Two-mode Rabi model with a Kerr term: seventh level of a sector

A doublet (σz = ±1, σ₊ = σ₋† = |↑⟩⟨↓|) couples to untruncated oscillators a and b. In units of a's quantum,
H = a†a + b†b + 0.25σz + 0.2a†²a² + 0.4(ab + a†b†)(σ₊ + σ₋).
Enclose the seventh-lowest eigenvalue E among the states that H connects to |0,0,↑⟩ (no quanta in a, none in b).

Bounds are rounded outwards (lower ones down, upper ones up). Gaps come from the printed numbers.

abσ₋ annihilates |0,0,↑⟩, and a†b†σ₋ and a†b†σ₊ alternately generate |0,0,↑⟩, |1,1,↓⟩, |2,2,↑⟩, |3,3,↓⟩, |4,4,↑⟩, …. In this chain d(n) = ⟨n|H|n⟩ and β(n) = ⟨n−1|H|n⟩², counting sites from 0.
|2j,2j,↑⟩: d(2j) = 2j + 2j + 0.25 + 0.2(2j)(2j−1) = 0.8j² + 3.6j + 0.25, β(2j) = 0.16(2j)².
|2j+1,2j+1,↓⟩: d(2j+1) = (2j+1) + (2j+1) − 0.25 + 0.2(2j+1)(2j) = 0.8j² + 4.4j + 1.75, β(2j+1) = 0.16(2j+1)².
Thus d = 0.25, 1.75, 4.65, 6.95, 10.65, 13.75, 18.25, 22.15, … and β = 0, 0.16, 0.64, 1.44, 2.56, 4, 5.76, 7.84, ….

For any weight q > 0, a link can lower the energy by at most qψ(n)² + (β/q)ψ(n−1)², by a completed square. So H ≥ diag R, with R(n) = d(n) − q(n) − β(n+1)/q(n+1) and q(0) = 0. For the tail, q(2j) = 0.64(2j) and q(2j+1) = 0.32(2j+1) give
R(2j) = 0.8j² + 3.6j + 0.25 − 0.64(2j) − 0.5(2j+1) = 0.8j² + 1.32j − 0.25,
R(2j+1) = 0.8j² + 4.4j + 1.75 − 0.32(2j+1) − 0.25(2j+2) = 0.8j² + 3.26j + 0.93.
Beyond site 11, R(n) ≥ R(12) = 36.47 ≥ x = 17.647, so there the pivots of H − x, eliminated inwards by p(n) = d(n) − x − β(n+1)/p(n+1), are at least q(n). From q(12) = 7.68, rounding down:
p(11): 26.103 − 23.04/7.68 → 23.103
p(10): 20.603 − 19.36/23.103 → 19.765
p(9): 14.503 − 16/19.765 → 13.693
p(8): 9.803 − 12.96/13.693 → 8.856
p(7): 4.503 − 10.24/8.856 → 3.346
p(6): 0.603 − 7.84/3.346 → −1.741
p(5): −3.897 + 5.76/1.741 → −0.589
p(4): −6.997 + 4/0.589 → −0.206
p(3): −10.697 + 2.56/0.206 → 1.73
p(2): −12.997 − 1.44/1.73 → −13.83
p(1): −15.897 + 0.64/13.83 → −15.851
p(0): −17.397 + 0.16/15.851 → −17.387
With six negative pivots, Sylvester's law of inertia allows at most six levels below x, so E ≥ 17.647.

Cutting the chain after site 11 can only raise each level (Ritz). At x = 17.649, rounding up:
p(11): 26.101 → 26.101
p(10): 20.601 − 19.36/26.101 → 19.86
p(9): 14.501 − 16/19.86 → 13.696
p(8): 9.801 − 12.96/13.696 → 8.855
p(7): 4.501 − 10.24/8.855 → 3.345
p(6): 0.601 − 7.84/3.345 → −1.742
p(5): −3.899 + 5.76/1.742 → −0.592
p(4): −6.999 + 4/0.592 → −0.242
p(3): −10.699 + 2.56/0.242 → −0.12
p(2): −12.999 + 1.44/0.12 → −0.999
p(1): −15.899 + 0.64/0.999 → −15.258
p(0): −17.399 + 0.16/15.258 → −17.388
Seven are negative, so E < 17.649.

Likewise, with more digits and enough sites to converge, for levels 1 to 8:
level | uncoupled | lower | upper
1 | 0.25 | 0.1404 | 0.1405
2 | 1.75 | 1.6315 | 1.6316
3 | 4.65 | 4.2683 | 4.2684
4 | 6.95 | 6.8421 | 6.8422
5 | 10.65 | 10.1260 | 10.1261
6 | 13.75 | 13.6623 | 13.6624
7 | 18.25 | 17.6484 | 17.6485
8 | 22.15 | 22.0759 | 22.0760
Levels 1 and 2 stay at least 1.49 apart.

Levels 6 to 8 have the mean spacing D ≈ 4.21. Each row is a separate certificate, whose pivots keep more digits than the worked ones.
last site kept | lower (pivots) | upper (chain cut there) | gap/D | time
6 | 16.98 | 19.37 | 0.57 | 5 ms
7 | 17.36 | 17.96 | 0.14 | 5 ms
8 | 17.41 | 17.69 | 0.067 | 5 ms
10 | 17.64773 | 17.64850 | 1.8e-4 | 5 ms
11 | 17.648411 | 17.648422 | 2.6e-6 | 6 ms
13 | 17.6484192853 | 17.6484192903 | 1.2e-9 | 4 ms

The uncertified eigenvector's largest weights are 42% on |6,6,↑⟩, 30% on |7,7,↓⟩ and 22% on |5,5,↓⟩, with ⟨a†a⟩ ≈ 6.12, ⟨b†b⟩ ≈ 6.12 and ⟨σz⟩ ≈ −0.041.